Weighted cluster bounds for the t–J model on a chain with four-rings and five sites per cell at n = 3/5

Spin-½ electrons move on an infinite one-dimensional lattice with sites A, B, C, D and E in each cell, and the operators c are projected so that no site is doubly occupied. Each cell's bonds, with the far end's cell offset in brackets, are of four types:
  α: A–D, B–D
  β: A–E, B–C(1)
  γ: C–D, D–E(1)
  δ: C–E
Coordination numbers are 2 for A and B, 3 for C and E, and 4 for D.

  H = Σ_bonds [−t T_ij + J(S_i·S_j − (1/4) n_i n_j)],

with T_ij = Σ_σ (c†_iσ c_jσ + h.c.), n_i = n_i↑ + n_i↓ and S_i the spin at i. Here t = 1 and J = 0.2. There are n = 3/5 electrons per site, or 3 per cell, and e is the ground-state energy per site. How well do clusters of 2 to 10 sites bound e from below?

Bounds are rounded outwards (lower ones down, upper ones up), and levels are rounded down unless marked “about”. Unless stated otherwise, gaps and percentages come from the printed numbers.

Single bonds. Sharing each site's terms equally among its bonds writes H − μ Σ n_i, with μ = 2, as a sum of two-site operators h.
  α, 2 per cell (1 = A, 2 = D): h = −T_12 + 0.2 S_1·S_2 − 0.05 n_1 n_2 − n_1 − 0.5 n_2. With N = 0 to 2 electrons the lowest levels are 0, −0.75 − 0.25√17 ≥ −1.7808 and −1.7.
  β, 2 per cell (1 = A, 2 = E): h = −T_12 + 0.2 S_1·S_2 − 0.05 n_1 n_2 − n_1 − (2/3) n_2. The levels are 0, −5/6 − (1/6)√37 ≥ −1.8472 and −28/15.
  γ, 2 per cell (1 = C, 2 = D): h = −T_12 + 0.2 S_1·S_2 − 0.05 n_1 n_2 − (2/3) n_1 − 0.5 n_2. The levels are 0, −7/12 − (1/12)√145 ≥ −1.5868 and −41/30.
  δ, 1 per cell (1 = C, 2 = E): h = −T_12 + 0.2 S_1·S_2 − 0.05 n_1 n_2 − (2/3)(n_1 + n_2). The levels are 0, −5/3 and −23/15.
A cell has ⟨Σ n_i⟩ = 3, so e ≥ [2 × (−1.7808) + 2 × (−1.8667) + 2 × (−1.5868) − 1.6667 + 2 × 3]/5 ≥ −1.2271.

Upper bounds come from trial states. Uncorrelated sites, filled at random, have energy −0.0252. A Fermi sea with one fixed spin direction on each site (a net spin of 0.30 per site) gives e ≤ −0.6548. Matrix-product states of bond dimension 16, 40 and 100 give e ≤ −0.7573, −0.7596 and −0.7601. A gap is the distance from a lower bound to −0.7601, relative to the energy −0.0252 + 0.7601 = 0.7349 gained over the uncorrelated sites.

Anderson's clusters. Averaging a ground state over the lattice's symmetries keeps its energy and gives equivalent terms equal means. The equivalent sites are A ~ B and C ~ E. So if a cluster operator h has the same total coefficient, for each type of term, as one cell of H − μ Σ n_i, then 5e − 3μ = ⟨h⟩, which is at least the lowest level λ of h over all sectors of particle number and Sᶻ. Each bound has its own best μ, and a cluster's means refer to a mixture of the lowest states of h with the right density. Several clusters (I, II, …) may share h, and then their λ add. In equal sharing, each of them counts once for every symmetric copy that it has per cell. The table gives the lower bound on e when each total is shared equally, and when the shares are optimized. Sites are named by position, so B1 is site B of cell 1.
row | sites | shape | bonds | largest sector | equal weights | optimized | gap | seconds
(a) | A0 C0 E0; A0 C0 D0 | path; path | 1β 1δ; 1α 1γ | 6 | −1.0696 | −1.0493 | 39% | <0.1
(b) | A0 D0 E0; C0 D0 E0 | path; path | 1α 1β; 1γ 1δ | 6 | −1.0738 | −1.0479 | 39% | <0.1
(c) | A0 C0 D0 E0 | 4-ring | 1α 1β 1γ 1δ | 12 | −0.9190 | −0.9190 | 22% | <0.1
(d) | B0 D0 A1 C1 E1 | 4-ring, one dangling site | 1α 2β 1γ 1δ | 30 | −0.9380 | −0.8905 | 18% | <0.1
(e) | B0 D0 A1 C1 D1 E1 | two 4-rings | 2α 2β 2γ 1δ | 90 | −0.8233 | −0.8233 | 8.6% | <0.1
(f) | A0 B0 D0 A1 C1 D1 E1 | two 4-rings, one dangling site | 3α 2β 2γ 1δ | 210 | −0.8232 | −0.8105 | 6.9% | 0.3
(g) | A0 B0 C0 D0 E0 A1 C1 E1 | two 4-rings, one dangling site | 2α 3β 2γ 2δ | 560 | −0.8315 | −0.8061 | 6.3% | 0.7
(h) | A0 B0 C0 D0 A1 C1 D1 E1 | two 4-rings, two dangling sites | 3α 2β 3γ 1δ | 560 | −0.8337 | −0.7940 | 4.6% | 0.6
(i) | A0 B0 C0 D0 E0 A1 C1 D1 E1 | three 4-rings | 3α 3β 3γ 2δ | 1680 | −0.8176 | −0.7872 | 3.7% | 2
(j) | B0 D0 A1 B1 C1 D1 E1 A2 C2 E2 | three 4-rings, one dangling site | 3α 4β 3γ 2δ | 4200 | −0.8187 | −0.7826 | 3.1% | 19
With equal weights (d), (g), (h) and (j) each lose to some smaller cluster. Optimized, (f) with 7 sites beats every equal-weight row.

Number the sites as listed, from 1. Row (a) has bonds β 13, δ 23 in I and α 13, γ 23 in II. Its optimized weights, at μ = 0.11, round to
  h on I = −2 T_13 − T_23 + 0.4 S_1·S_3 + 0.2 S_2·S_3 − 0.1 n_1 n_3 − 0.05 n_2 n_3 − 0.42 n_1 + 0.34 n_2 − 0.81 n_3.
  h on II = −2 T_13 − 2 T_23 + 0.4 S_1·S_3 + 0.4 S_2·S_3 − 0.1 n_1 n_3 − 0.1 n_2 n_3 + 0.2 n_1 + 0.25 n_2 − 0.11 n_3.
With 0, 1, 2, … electrons the lowest levels are about 0.00, −2.805, −2.805, −1.36 on I; 0.00, −2.776, −2.770, −0.26 on II. The proved minima give e ≥ [−2.8051 − 2.7760 + 0.11 × 3]/5 ≥ −1.0503. A separate certificate, not shown, has less rounded coefficients, and its own minima over all particle numbers give −1.0493.

Row (b) has bonds α 12, β 13 in I and γ 12, δ 13 in II. Its optimized weights, at μ = 0.17, round to
  h on I = −2 T_12 − 2 T_13 + 0.4 S_1·S_2 + 0.4 S_1·S_3 − 0.1 n_1 n_2 − 0.1 n_1 n_3 − 0.34 n_1 + 0.22 n_3 + 0.23 n_2.
  h on II = −2 T_12 − T_13 + 0.4 S_1·S_2 + 0.2 S_1·S_3 − 0.1 n_1 n_2 − 0.05 n_1 n_3 − 0.89 n_1 + 0.33 n_3 − 0.4 n_2.
The levels are about 0.00, −2.900, −2.902, −0.49 on I; 0.00, −2.843, −2.848, −1.43 on II. The proved minima give e ≥ [−2.9018 − 2.8485 + 0.17 × 3]/5 ≥ −1.0481. A separate certificate with less rounded coefficients gives −1.0479.

Row (d) has bonds α 12, β 14 35, γ 25, δ 45. In its certificate, at μ = 0.66, h is the sum over rows of the coefficient times the average of the operators.
operators | equal share | mean at equal shares (uncertified) | optimized coefficient, rounded
T_ij on β bonds, total −2:
  T_14 | 1/2 | 0.66 | −1.34
  T_35 | 1/2 | 0.49 | −0.66
S_i·S_j on β bonds, total 0.4:
  S_1·S_4 | 1/2 | −0.14 | −0.46
  S_3·S_5 | 1/2 | −0.02 | 0.86
n_i n_j on β bonds, total −0.1:
  n_1 n_4 | 1/2 | 0.19 | −0.63
  n_3 n_5 | 1/2 | 0.38 | 0.53
n_i on A and B, total −1.32:
  n_1 | 1/2 | 0.52 | −1.22
  n_3 | 1/2 | 0.86 | −0.1
n_i on C and E, total −1.32:
  n_4 | 1/2 | 0.58 | −0.38
  n_5 | 1/2 | 0.51 | −0.94
The terms that leave no choice add −2 T_12 − 2 T_25 − T_45 + 0.4 S_1·S_2 − 0.1 n_1 n_2 + 0.4 S_2·S_5 − 0.1 n_2 n_5 + 0.2 S_4·S_5 − 0.05 n_4 n_5 − 0.66 n_2.
The levels are about 0.00, −4.16, −6.398, −6.432, −6.384, −4.68. The proved minimum gives e ≥ [−6.4323 + 0.66 × 3]/5 ≥ −0.8905. Equal weights let ⟨n_3⟩ exceed ⟨n_1⟩ by 0.34, and the optimum brings both to about 0.66.

Reweighting (d) gains 0.0475, or 27% of its gap at equal weights. By the unrounded bounds of separate runs, reweighting only n_i gives 65% of that gain, only n_i n_j gives 16%, only S_i·S_j gives 16% and only T_ij gives 10%. Reweighting all but n_i gives 72%, all but n_i n_j gives 99%, all but S_i·S_j gives 72% and all but T_ij gives 96%.

The gap 0.1304 of (d) splits among the terms of H by the difference of their uncertified means:
term | coefficient per site | mean in the bound | in the best trial state | part of the gap
T_ij on α bonds | −0.4 | 0.6333 | 0.5255 | 0.0431
T_ij on β bonds | −0.4 | 0.5622 | 0.5466 | 0.0062
T_ij on γ bonds | −0.4 | 0.6508 | 0.4293 | 0.0886
T_ij on δ bonds | −0.2 | 0.5323 | 0.5887 | −0.0113
S_i·S_j on α bonds | 0.08 | −0.1428 | −0.0936 | 0.0039
Seven smaller terms, not listed, make up −0.0003. These approximate parts add up to 0.1302.

Result: −0.7826 ≤ e ≤ −0.7601, a gap of 3.1%. The lower bound comes from row (j), by a separate certificate that is not shown. The best mean-field energy found, −0.6548, is too high by 0.1053 to 0.1278.